Three particles of charge −1 and one of charge 1 in a parabolic dot, at coupling 0.05

In the 3D continuum and in oscillator units, H = Σ (pᵢ² + rᵢ²)/2 + 0.05Σ qᵢqⱼ/rᵢⱼ, with each pair counted once, q = −1 for three particles and q = 1 for one, and no exchange symmetry imposed. Bound the lowest energy E.

Final and intermediate bounds are rounded outwards (lower ones down, upper ones up). Gaps come from the printed numbers.

1. Hall and Post's identity. Σ pᵢ² = ((Σ pᵢ)² + Σ (pᵢ − pⱼ)²)/4, and the same holds for positions. A pair has r = rᵢⱼ, −i∇ = (pᵢ − pⱼ)/2 and g = 2qᵢqⱼ times the coupling. H is the centre of mass, at 3/2, plus 1/2 of a sum over pairs of h = −∇² + r²/4 + g/r, with g = 0.1 for three −− pairs and −0.1 for three +− pairs. Replacing each h by its lowest level bounds E from below. That is an s level, so only s levels count here. At g = 0 the first two are 3/2 and 7/2. In the first, ⟨1/r⟩ = √(2/π), which is between 0.79788 and 0.79789, ⟨r⟩ is twice that, and 1/r has the variance 1 − 2/π < 0.3634.

2. Shared kinetic energy and Bazley. An attraction can take a share t of the kinetic energy, which makes a hydrogen atom at −g²/(4t) and leaves an oscillator scaled by √(1 − t). By Cauchy–Schwarz, a repulsion lifts the lowest level by at least g/⟨r⟩, up to the next s level (Bazley).
g = 0.1: h ≥ 1.5 + min(0.1/(2·0.79789), 2) ≥ 1.5626652
g = −0.1: h ≥ 1.5·√0.94 − 0.1²/(4·0.06) ≥ 1.4126372
So E ≥ 3/2 + (3/2)·1.5626652 + (3/2)·1.4126372 ≥ 5.962953.

3. Temple's inequality. In the ground state at g = 0, h has the mean 3/2 + g√(2/π) and the variance g²(1 − 2/π). If the mean is below the second s level, the lowest is at least mean − variance/(second − mean). A repulsion only raises levels, and for an attraction, Weyl's inequality bounds the second s level by the oscillator's second plus the atom's first.
g = 0.1: the second s level is at least 3.5, and the mean is between 1.5797884 and 1.5797885, so h ≥ 1.5797884 − 0.3634·0.1²/(3.5 − 1.5797885) ≥ 1.5778959.
g = −0.1: the second s level is at least 3.5·√0.96 − 0.1²/(4·0.04) ≥ 3.366, and the mean is between 1.4202115 and 1.4202116, so h ≥ 1.4202115 − 0.3634·0.1²/(3.366 − 1.4202116) ≥ 1.4183438.
So E ≥ 3/2 + (3/2)·1.5778959 + (3/2)·1.4183438 ≥ 5.994359.

4. A squeezed Gaussian. Any state's mean energy bounds E from above. Take the ground state without charges, and multiply the variance of each relative (Jacobi) mode by some u, which makes its energy 0.75(u + 1/u). A pair whose variance is multiplied by s has ⟨1/r⟩ = √(2/π)/√s. A like pair has its group's factor. The variance of a +− pair comes from each particle's offset from its group's centre, with the share (n − 1)/(2n) for a group of n, and the rest from the centres' separation. Take u = 1.013 for the two modes within the negative charges and 0.974 for the motion of one sign against the other. A +− pair's variance is then multiplied by (1/3)·1.013 + (2/3)·0.974 = 0.987.
The relative oscillators give 0.75·(2·(1.013 + 1/1.013) + 0.974 + 1/0.974) ≤ 4.5007708, and the charges 0.05·√(2/π)·(3/√1.013 − 3/√0.987) ≤ −0.0015560. So E ≤ 3/2 + 4.5007708 − 0.0015560 ≤ 5.999215.

Result: 5.994359 ≤ E ≤ 5.999215. Relative to the attraction in the free ground state, 3·0.05·√(2/π) ≈ 0.120, the gaps are 30.2% (shared kinetic energy and Bazley) and 4.0% (Temple). So the charges lower the energy from 6.

Second case. H = Σ (pᵢ² + rᵢ²)/2 + 0.1Σ qᵢqⱼ/rᵢⱼ, with each pair counted once, q = −1 for three particles and q = 1 for one, and no exchange symmetry imposed.

1. Hall and Post's identity. H is the centre of mass, at 3/2, plus 1/2 of a sum over pairs of h = −∇² + r²/4 + g/r, with g = 0.2 for three −− pairs and −0.2 for three +− pairs.

2. Shared kinetic energy and Bazley.
g = 0.2: h ≥ 1.5 + min(0.2/(2·0.79789), 2) ≥ 1.625330
g = −0.2: h ≥ 1.5·√0.89 − 0.2²/(4·0.11) ≥ 1.324188
So E ≥ 3/2 + (3/2)·1.625330 + (3/2)·1.324188 ≥ 5.92427.

3. Temple's inequality.
g = 0.2: the second s level is at least 3.5, and the mean is between 1.659576 and 1.659577, so h ≥ 1.659576 − 0.3634·0.2²/(3.5 − 1.659577) ≥ 1.651677.
g = −0.2: the second s level is at least 3.5·√0.93 − 0.2²/(4·0.07) ≥ 3.232, and the mean is between 1.340423 and 1.340424, so h ≥ 1.340423 − 0.3634·0.2²/(3.232 − 1.340424) ≥ 1.332738.
So E ≥ 3/2 + (3/2)·1.651677 + (3/2)·1.332738 ≥ 5.97662.

4. A squeezed Gaussian. Take u = 1.026 for the two modes within the negative charges and 0.95 for the motion of one sign against the other. A +− pair's variance is then multiplied by (1/3)·1.026 + (2/3)·0.95 = 1463/1500.
The relative oscillators give 0.75·(2·(1.026 + 1/1.026) + 0.95 + 1/0.95) ≤ 4.502962, and the charges 0.1·√(2/π)·(3/√1.026 − 3/√(1463/1500)) ≤ −0.006060. So E ≤ 3/2 + 4.502962 − 0.006060 ≤ 5.99691.

Result: 5.97662 ≤ E ≤ 5.99691. Relative to the attraction in the free ground state, 3·0.1·√(2/π) ≈ 0.239, the gaps are 30.4% (shared kinetic energy and Bazley) and 8.5% (Temple). So the charges lower the energy from 6.

Third case. H = Σ (pᵢ² + rᵢ²)/2 + 0.2Σ qᵢqⱼ/rᵢⱼ, with each pair counted once, q = −1 for three particles and q = 1 for one, and no exchange symmetry imposed.

1. Hall and Post's identity. H is the centre of mass, at 3/2, plus 1/2 of a sum over pairs of h = −∇² + r²/4 + g/r, with g = 0.4 for three −− pairs and −0.4 for three +− pairs.

2. Shared kinetic energy and Bazley.
g = 0.4: h ≥ 1.5 + min(0.4/(2·0.79789), 2) ≥ 1.75066
g = −0.4: h ≥ 1.5·√0.78 − 0.4²/(4·0.22) ≥ 1.14294
So E ≥ 3/2 + (3/2)·1.75066 + (3/2)·1.14294 = 5.8404.

3. Temple's inequality.
g = 0.4: the second s level is at least 3.5, and the mean is between 1.81915 and 1.81916, so h ≥ 1.81915 − 0.3634·0.4²/(3.5 − 1.81916) ≥ 1.78455.
g = −0.4: the second s level is at least 3.5·√0.85 − 0.4²/(4·0.15) ≥ 2.960, and the mean is between 1.18084 and 1.18085, so h ≥ 1.18084 − 0.3634·0.4²/(2.960 − 1.18085) ≥ 1.14815.
So E ≥ 3/2 + (3/2)·1.78455 + (3/2)·1.14815 ≥ 5.8990.

4. A squeezed Gaussian. Take u = 1.05 for the two modes within the negative charges and 0.9 for the motion of one sign against the other. A +− pair's variance is then multiplied by (1/3)·1.05 + (2/3)·0.9 = 0.95.
The relative oscillators give 0.75·(2·(1.05 + 1/1.05) + 0.9 + 1/0.9) ≤ 4.51191, and the charges 0.2·√(2/π)·(3/√1.05 − 3/√0.95) ≤ −0.02397. So E ≤ 3/2 + 4.51191 − 0.02397 ≤ 5.9880.

Result: 5.8990 ≤ E ≤ 5.9880. Relative to the attraction in the free ground state, 3·0.2·√(2/π) ≈ 0.479, the gaps are 30.8% (shared kinetic energy and Bazley) and 18.6% (Temple). So the charges lower the energy from 6.